Bose–Bose mixture on the chain of fused hexagons at filling 1 + 1

Each site of the infinite chain of fused hexagons (two legs ABAB…, with rungs between the A sites) holds any number of bosons a and b, with n = n_a + n_b. An A site (1/2 of all) has 2 leg bonds and 1 rung bond, and a B site has 2 leg bonds.
H = −Σ_leg K_ij − 3 Σ_rung K_ij + Σ u_i, with K_ij = a_i†a_j + ½b_i†b_j + h.c. and u = 8n_a(n_a − 1) + 16n_b(n_b − 1) + 8n_a n_b.
Bound e, the lowest energy per site at mean density ⟨n_a⟩ = 1 and ⟨n_b⟩ = 1.

Bounds and percentage ranges are rounded outwards (lower ends down, upper ends up). Gaps and other percentages come from the printed numbers.

Anderson's bound writes H as a sum of overlapping cluster Hamiltonians h, each at least its lowest level. A chemical potential handles the density: replacing u by v = u − 16n_a − 24n_b shifts e by −40. Each h conserves N = Σ n, so small N can be diagonalized (levels at or near the minimum are rounded down, to certified floors). For the tail of large N, h is bounded by a sum of one-site floors, since K_ij ≤ κ_i + κ_j with κ = n_a + ½n_b, and minimizing over the composition gives u ≥ 7n² − 8n_a − 16n_b. Of the coefficients of n_a and n_b, the lower is used for n.
A leg bond, from A to B, has h = −K₁₂ + 0.2v₁ + ½v₂. For N = 0…7 the lowest levels, with their (N_a, N_b), are 0, −12.035 (0, 1), −16.893 (0, 2), −21.253 (1, 2), −23.131 (2, 2), −22.29 (3, 2), −19.36 (4, 2), −14.389 (5, 2), and none is below −8.079 from there to N = 10. For whole n the floor is 1.4n² − 8.5n ≥ 10n − 60.9 on A and 3.5n² − 20.5n ≥ 10n − 66 on B, so h ≥ 10N − 126.9, which is at least −16.9 from N = 11 on.
A rung bond has h = −3K₁₂ + 0.6(v₁ + v₂). For N = 0…7 the lowest levels, with their (N_a, N_b), are 0, −15.9 (0, 1), −29.258 (0, 2), −37.079 (1, 2), −41.7551 (2, 2), −41.111 (3, 2), −36.163 (4, 2), −26.288 (5, 2), and none is below −12.605 from there to N = 10. For whole n the floor is 4.2n² − 25.5n ≥ 20n − 122.5 on each end, so h ≥ 20N − 245, which is at least −25 from N = 11 on.
So e ≥ 40 − 23.131 + 1/4 × (−41.7551) ≥ 6.430.

Trial states bound e from above. The best Gutzwiller product of one-site states that was found has probabilities P(0), P(1), … ≈ <0.001, 0.099, 0.796, 0.103, 0.002, <0.001, … with |⟨a⟩| = 0.71 and |⟨b⟩| = 0 on A, and <0.001, 0.042, 0.924, 0.034, <0.001, … with |⟨a⟩| = 0.45 and |⟨b⟩| = 0 on B. From its unrounded amplitudes, on-site energy 9.1461 and hopping −1.3987 give e ≤ 7.748. Products of clusters of 2 and 1 sites, holding all the rung bonds, give 7.421. A pair gas starts from n = 2 everywhere, with energy 8. Exciting a bond to the normalized first-order correction to its two sites costs Δ = 288/17, with matrix element τ = 2.183 and 6.548 on leg and rung bonds. Let ψ be the square root of a distribution that excites disjoint bonds with weight y² each, y = 0.11 and 0.33. As ψ ≥ 0 and no off-diagonal element of H is positive, other hops can be dropped, and a bond that is excited with probability w adds at most w(Δ − 2τ/y). The monomer–dimer recursion gives w ≥ 0.01059 and 0.09409. With 1 and 1/4 bonds per site that adds at most −0.775, so e ≤ 7.225. Matrix-product states of bond dimension 2, 4 and 8 give 7.509, 7.269 and 7.171.

In the table, a cluster's bonds first have equal weights within a class, each with its share of its ends. Then each u, n_a, n_b and bond gets its own weight. The chemical potential is optimized for every entry. Sectors up to the listed N (lower for a row's smaller clusters) are certified one by one, on symmetric states, which hold the lowest level by Perron–Frobenius. Gaps from the reweighted bounds to 7.171 are relative to T = 1.55, the size of the hopping energy in the matrix-product state.
clusters | sites | N ≤ | states in the largest sector | e ≥ (equal) | e ≥ (reweighted) | gap | seconds
bonds | 2, 2 | 18 | 100 | 6.430 | 6.491 | 44% | 3
pairs of adjacent bonds of one class + rung bonds | 3, 3, 2 | 17 | 1250 | 6.619 | 6.749 | 27% | 14

Once averaged over the lattice's symmetries, a state has the same ⟨n⟩, ⟨u⟩ and ⟨K⟩ throughout each class, and reweighting exploits that. The optimum of the equally weighted pairs of adjacent bonds of one class + rung bonds has these uncertified averages (leaving out a cluster whose bonds' best weights are nearly 0, where any missing share lies):
part | averages | its best share of the class's u or K
α: 1 B site of degree 2 | ⟨n⟩ = 2.00, ⟨u⟩ = 8.79 | 1.00
β: 2 A sites of degree 1 | ⟨n⟩ = 2.00, ⟨u⟩ = 8.58 | 0.19
2 leg bonds α–β | ⟨K⟩ = 0.99 | 0.99
γ: 2 A sites of degree 1 | ⟨n⟩ = 2.00, ⟨u⟩ = 9.88 | 0.81
1 rung bond γ–γ | ⟨K⟩ = 1.87 | 1.00
After reweighting, ⟨u⟩ = 8.99 on B sites, ⟨u⟩ = 9.28 on A sites, ⟨K⟩ = 1.19 on leg bonds and ⟨K⟩ = 1.59 on rung bonds. Leaving the weights of n, of u or of the bonds unoptimized gives 6.652, 6.623 or 6.677. With all weights free, also making equivalent sites agree on every P(n) up to n = 5 gives 6.757. Thus 6.757 ≤ e ≤ 7.171, and the Gutzwiller bound is too high by 37% to 64% of T.

With the hopping scaled by s, using reweighted bonds:
s | e ≥ | Gutzwiller e ≤
1/4 | 7.893 | 8.001
1/2 | 7.585 | 8.001
3/4 | 7.107 | 7.987
5/4 | 5.770 | 7.323
3/2 | 4.967 | 6.785
2 | 3.175 | 5.498
As e is concave in s, the true hopping energy at s = 1 is at least (3.175 − 7.171)/1 = −3.996 and at most (7.171 − 7.893)/0.75 < −0.962.